Three-index conditions on a few orbitals: triplet CoN, (14e, 10o)

The bond length is set to 1.54 Å. H is the Coulomb Hamiltonian of 14 electrons in the 10 natural orbitals of a ³B₁ CASSCF/cc-pVDZ solution, with 10 inner orbitals (6 a₁, 2 b₁, 2 b₂) kept full. This finite model is defined by its integrals in double precision, and its lower bounds say nothing about the continuum.

Orbitals (C2v labels; main atomic weights):
1 (a₁): N 2sσ
2 (a₂): Co 3dδ
3 (a₁): σ; Co 4s 50%, N 2p 33%
4 (b₁): π; Co 3d 55%, N 2p 44%
5 (a₁): σ; Co 3d 62%, N 2p 35%
6 (b₂): π; Co 3d 61%, N 2p 38%
7 (b₁): π*; N 2p 52%, Co 3d 45%
8 (a₁): Co 3dδ
9 (b₂): π*; N 2p 60%, Co 3d 38%
10 (a₁): σ*; Co 4s 41%, N 2p 31%

The determinant Φ with occupations |2222221100⟩ and unpaired spins up lies at −1435.5180 hartree. E is H's lowest triplet eigenvalue, in millihartree (mEh) from there, and −E will be called the correlation energy. On which orbitals must T1 and T2′ be imposed to mend the DQG lower bound?

Energy bounds are rounded outwards (lower ones down, upper ones up). The gaps and percentages that follow come from the printed numbers.

⟨H⟩ is linear in the one- and two-electron density matrices (the moments), so its minimum under conditions that every state obeys is a lower bound, here certified in interval arithmetic. The minimizing moments are called the optimum. With annihilators a, occupations n = a†a and their total N, ⟨B†B⟩ ≥ 0 for any linear combination B of monomials aa (D), a†a† (Q) or a†a (G). For aaa (T1) or a†aa (T2), the three-electron terms cancel in ⟨B†B + BB†⟩ ≥ 0. T2′ is ⟨B†B + CC†⟩ ≥ 0, where C is of type a†aa and B adds single annihilators to it. The moments are averaged over the triplet (Ψ's below, too), and obey the sum rules ⟨S²⟩ = 2 and ⟨X(N − 14)⟩ = 0 for X = 1 or a†a.

Full CI (1,740 ³B₁ functions) gives a state Ψ with the leading weights |2222221100⟩ 0.758, |2222201120⟩ 0.049, |2221212110⟩ 0.032, |2222211110⟩ 0.028, |2222111111⟩ 0.027, |2221122101⟩ 0.022 and occupations 1.995, 1.988, 1.943, 1.913, 1.894, 1.760, 1.080, 1.010, 0.254, 0.163. Another triplet lies only about 5.2 mEh higher, so an optimum may resemble a mixture of states more than Ψ. Ψ proves E ≤ −266.8 and is numerically exact, so a lower bound's gap to that is its own slack. DQG gives E ≥ −333.9 in 1.2 s, a gap of 67.1 mEh, or 25% of the correlation energy.

Restricted to k orbitals, T1 and T2′ are matrices with one row for each operator, or k(2k² − k + 1) spin-adapted rows. The DQG optimum, with (uncertified) occupations 1.995, 1.753, 1.856, 1.822, 1.851, 1.793, 0.792, 1.337, 0.612, 0.189, violates them by over 10⁻⁵ on 18 of the 45 pairs, 93 of the 120 triples and 200 of the 210 quadruples of orbitals. An eigenvalue is the least value of a condition's mean square over B with coefficients of norm 1. Each line below adds the conditions on one of the most violated sets to DQG, or on all sets of a size at once, as separate matrices.
orbitals | rows | lowest eigenvalue | E ≥ | DQG gap closed
{4,7} | 14 | −0.055 | −333.4 | 0.7%
{6,9} | 14 | −0.053 | −333.3 | 0.9%
{4,7,9} | 48 | −0.056 | −333.3 | 0.9%
{4,7,10} | 48 | −0.056 | −333.4 | 0.7%
{2,4,7} | 48 | −0.056 | −333.4 | 0.7%
{4,6,7,9} | 116 | −0.057 | −330.9 | 4.5%
{3,4,7,8} | 116 | −0.057 | −333.2 | 1.0%
{4,5,7,10} | 116 | −0.057 | −332.1 | 2.7%
{3,4,5,7} | 116 | −0.057 | −333.1 | 1.2%
all pairs | 630 | – | −332.1 | 2.7%
all triples | 5760 | – | −327.9 | 8.9%

Now grow the best of those quadruples, 4, 6 [π] and 7, 9 [π*], by adding each time the orbital that exposes the lowest eigenvalue. The DQG optimum violates T1 on the set. For B = a₇↓a₇↑a₄↑ (braces are anticommutators), {B†, B} = n₄↑n₇↑n₇↓ + (1−n₄↑)(1−n₇↑)(1−n₇↓) = 1 − n₄↑ − n₇↑ − n₇↓ + n₄↑n₇↑ + n₄↑n₇↓ + n₇↑n₇↓ has the mean 0.043 in Ψ, but −0.055 in that optimum.
The DQG optimum violates T2′ on the set. Take B₁ = n₆↑a₇↑, B₂ = n₆↓a₇↑ and B₃ = a†₆↓a₇↓a₆↑.
rounded mean of | Ψ | DQG
{B₁†, B₁} = n₆↑n₇↑ + n₆↑(1−n₇↑) = n₆↑ | 0.880 | 0.897
{B₂†, B₂} = n₆↓n₇↑ + n₆↓(1−n₇↑) | 0.880 | 0.897
{B₃†, B₃} = n₆↑(1−n₆↓)n₇↓ + (1−n₆↑)n₆↓(1−n₇↓) | 0.044 | 0.009
{B₁†, B₂} = n₆↑n₆↓n₇↑ + n₆↑n₆↓(1−n₇↑) = n₆↑n₆↓ | 0.830 | 0.859
{B₁†, B₃} = −a†₆↓a₇↓a₆↑a†₆↑a†₇↑a₆↑ = a†₆↓a†₇↑a₇↓a₆↑ | 0.006 | 0.029
{B₂†, B₃} = −a†₆↓a†₇↑a₆↓a†₆↓a₇↓a₆↑ = −a†₆↓a†₇↑a₇↓a₆↑ | −0.006 | −0.029
For B = B₁ − B₂ − 2B₃, the last column gives ⟨B†B + BB†⟩ = 0.897 + 0.897 + 4×0.009 − 2×0.859 − 4×0.029 − 4×0.029 = −0.120, against 0.228 in Ψ. With 116 rows on {4,6,7,9} (0.7 s), E ≥ −330.9: 4.5% of the DQG gap is closed.

Adding orbital 1, 2, 3, 5, 8 or 10 would expose an eigenvalue of −0.00096, −0.0020, −0.012, −0.022, −0.0088 or −0.022, so 5 [σ] is next. The previous optimum violates T2′ on the enlarged set. Take B₁ = a†₇↓a₆↓a₄↑, B₂ = a†₆↓a₉↓a₆↑, B₃ = a†₅↓a₉↓a₅↑ and B₄ = a†₄↓a₉↓a₄↑, with {B₁†, B₂} = {B₁†, B₃} = 0.
rounded mean of | Ψ | optimum
{B₁†, B₁} = n₄↑n₆↓(1−n₇↓) + (1−n₄↑)(1−n₆↓)n₇↓ = n₇↓ + n₄↑n₆↓ − n₄↑n₇↓ − n₆↓n₇↓ | 0.4357 | 0.5222
{B₂†, B₂} = n₆↑(1−n₆↓)n₉↓ + (1−n₆↑)n₆↓(1−n₉↓) | 0.0709 | 0.0526
{B₃†, B₃} = n₅↑(1−n₅↓)n₉↓ + (1−n₅↑)n₅↓(1−n₉↓) | 0.0358 | 0.0333
{B₄†, B₄} = n₄↑(1−n₄↓)n₉↓ + (1−n₄↑)n₄↓(1−n₉↓) | 0.0370 | 0.0314
{B₁†, B₄} = −[n₄↑ + (1−n₄↑)]a†₄↓a†₆↓a₉↓a₇↓ = −a†₄↓a†₆↓a₉↓a₇↓ | −0.0463 | −0.0438
{B₂†, B₃} = [n₉↓ + (1−n₉↓)]a†₅↓a†₆↑a₆↓a₅↑ = a†₅↓a†₆↑a₆↓a₅↑ | −0.0057 | −0.0188
{B₂†, B₄} = [n₉↓ + (1−n₉↓)]a†₄↓a†₆↑a₆↓a₄↑ = a†₄↓a†₆↑a₆↓a₄↑ | −0.0086 | −0.0225
{B₃†, B₄} = [n₉↓ + (1−n₉↓)]a†₄↓a†₅↑a₅↓a₄↑ = a†₄↓a†₅↑a₅↓a₄↑ | −0.0020 | −0.0166
For B = B₁ + 6B₂ + 7B₃ + 8B₄, the last column gives ⟨B†B + BB†⟩ = 0.5222 + 36×0.0526 + 49×0.0333 + 64×0.0314 − 16×0.0438 − 84×0.0188 − 96×0.0225 − 112×0.0166 = −0.2421, against 4.8411 in Ψ. With 230 rows on {4,5,6,7,9} (0.8 s), E ≥ −329.8: 6.1% of the DQG gap is closed.

Adding orbital 1, 2, 3, 8 or 10 would expose an eigenvalue of −0.0016, −0.0079, −0.025, −0.022 or −0.026, so 10 [σ*] is next. The previous optimum violates T1 on the enlarged set. Take B₁ = a₁₀↑a₉↓a₉↑, B₂ = a₉↓a₉↑a₅↑, B₃ = a₁₀↑a₉↓a₆↑ and B₄ = a₁₀↑a₉↑a₆↓.
rounded mean of | Ψ | optimum
{B₁†, B₁} = n₉↑n₉↓n₁₀↑ + (1−n₉↑)(1−n₉↓)(1−n₁₀↑) = 1 − n₉↑ − n₉↓ − n₁₀↑ + n₉↑n₉↓ + n₉↑n₁₀↑ + n₉↓n₁₀↑ | 0.7885 | 0.5491
{B₂†, B₂} = n₅↑n₉↑n₉↓ + (1−n₅↑)(1−n₉↑)(1−n₉↓) | 0.0859 | 0.0891
{B₃†, B₃} = n₆↑n₉↓n₁₀↑ + (1−n₆↑)(1−n₉↓)(1−n₁₀↑) | 0.0414 | 0.0530
{B₄†, B₄} = n₆↓n₉↑n₁₀↑ + (1−n₆↓)(1−n₉↑)(1−n₁₀↑) | 0.0320 | 0.0281
{B₁†, B₂} = [n₉↑n₉↓ − (1−n₉↑)(1−n₉↓)]a†₁₀↑a₅↑ = −(1 − n₉↑ − n₉↓)a†₁₀↑a₅↑ | 0.0062 | −0.0075
{B₁†, B₃} = [n₉↓n₁₀↑ − (1−n₉↓)(1−n₁₀↑)]a†₉↑a₆↑ = −(1 − n₉↓ − n₁₀↑)a†₉↑a₆↑ | −0.0083 | −0.0301
{B₁†, B₄} = −[n₉↑n₁₀↑ − (1−n₉↑)(1−n₁₀↑)]a†₉↓a₆↓ = (1 − n₉↑ − n₁₀↑)a†₉↓a₆↓ | 0.0087 | 0.0327
{B₂†, B₃} = −[n₉↓ + (1−n₉↓)]a†₅↑a†₉↑a₁₀↑a₆↑ = −a†₅↑a†₉↑a₁₀↑a₆↑ | −0.0461 | −0.0583
{B₂†, B₄} = [n₉↑ + (1−n₉↑)]a†₅↑a†₉↓a₁₀↑a₆↓ = a†₅↑a†₉↓a₁₀↑a₆↓ | 0.0302 | 0.0377
{B₃†, B₄} = [n₁₀↑ + (1−n₁₀↑)]a†₆↑a†₉↓a₉↑a₆↓ = a†₆↑a†₉↓a₉↑a₆↓ | −0.0207 | −0.0116
For B = B₁ + 6B₂ + 5B₃ − 6B₄, the last column gives ⟨B†B + BB†⟩ = 0.5491 + 36×0.0891 + 25×0.0530 + 36×0.0281 − 12×0.0075 − 10×0.0301 − 12×0.0327 − 60×0.0583 − 72×0.0377 + 60×0.0116 = −0.2065, against 2.2565 in Ψ.
The previous optimum violates T2′ on the enlarged set. For B = a†₁₀↓a₁₀↑a₅↑, {B†, B} = n₅↑n₁₀↑(1−n₁₀↓) + (1−n₅↑)(1−n₁₀↑)n₁₀↓ = n₁₀↓ + n₅↑n₁₀↑ − n₅↑n₁₀↓ − n₁₀↑n₁₀↓ has the mean 0.011 in Ψ, but −0.008 in that optimum. With 402 rows on {4,5,6,7,9,10} (0.9 s), E ≥ −326.1: 12% of the DQG gap is closed.

Adding orbital 1, 2, 3 or 8 would expose an eigenvalue of −0.0034, −0.022, −0.053 or −0.030, so 3 [σ] is next. The previous optimum violates T1 on the enlarged set. Take B₁ = a₅↑a₃↓a₃↑ and B₂ = a₁₀↓a₁₀↑a₅↑.
rounded mean of | Ψ | optimum
{B₁†, B₁} = n₃↑n₃↓n₅↑ + (1−n₃↑)(1−n₃↓)(1−n₅↑) = 1 − n₃↑ − n₃↓ − n₅↑ + n₃↑n₃↓ + n₃↑n₅↑ + n₃↓n₅↑ | 0.916 | 0.871
{B₂†, B₂} = n₅↑n₁₀↑n₁₀↓ + (1−n₅↑)(1−n₁₀↑)(1−n₁₀↓) | 0.028 | 0.025
{B₁†, B₂} = [n₅↑ + (1−n₅↑)]a†₃↑a†₃↓a₁₀↓a₁₀↑ = a†₃↑a†₃↓a₁₀↓a₁₀↑ | −0.140 | −0.197
In the last column the cross term's size exceeds the Cauchy–Schwarz limit √(0.871×0.025) = 0.148. For B = B₁ + 4B₂, ⟨B†B + BB†⟩ = 0.871 + 16×0.025 − 8×0.197 = −0.305, against 0.244 in Ψ.
The previous optimum violates T2′ on the enlarged set. Take B₁ = a†₁₀↓a₅↑a₃↓ and B₂ = a†₃↑a₁₀↑a₅↑.
rounded mean of | Ψ | optimum
{B₁†, B₁} = n₃↓n₅↑(1−n₁₀↓) + (1−n₃↓)(1−n₅↑)n₁₀↓ = n₁₀↓ + n₃↓n₅↑ − n₃↓n₁₀↓ − n₅↑n₁₀↓ | 0.885 | 0.871
{B₂†, B₂} = (1−n₃↑)n₅↑n₁₀↑ + n₃↑(1−n₅↑)(1−n₁₀↑) | 0.031 | 0.027
{B₁†, B₂} = −[n₅↑ + (1−n₅↑)]a†₃↑a†₃↓a₁₀↓a₁₀↑ = −a†₃↑a†₃↓a₁₀↓a₁₀↑ | 0.140 | 0.197
In the last column the cross term's size exceeds the Cauchy–Schwarz limit √(0.871×0.027) = 0.153. For B = B₁ − 4B₂, ⟨B†B + BB†⟩ = 0.871 + 16×0.027 − 8×0.197 = −0.273, against 0.261 in Ψ. With 644 rows on {3,4,5,6,7,9,10} (1.8 s), E ≥ −317.9: 24% of the DQG gap is closed.

Adding orbital 1, 2 or 8 would expose an eigenvalue of −0.0078, −0.029 or −0.036, so 8 [Co 3dδ] is next. With 968 rows on {3,4,5,6,7,8,9,10} (3.4 s), E ≥ −311.3: 34% of the DQG gap is closed.

Adding orbital 1 or 2 would expose an eigenvalue of −0.011 or −0.048, so 2 [Co 3dδ] is next. With 1,386 rows on {2,3,4,5,6,7,8,9,10} (7.0 s), E ≥ −294.8: 58% of the DQG gap is closed.

Orbital 1 [N 2sσ] comes last. With 1,910 rows on {1,2,3,4,5,6,7,8,9,10} (11 s), E ≥ −286.9: 70% of the DQG gap is closed, and 20.1 mEh (7.5% of the correlation energy) is left.

So 9 of the 10 orbitals, with 73% of the rows, bring 83% of what all 10 gain.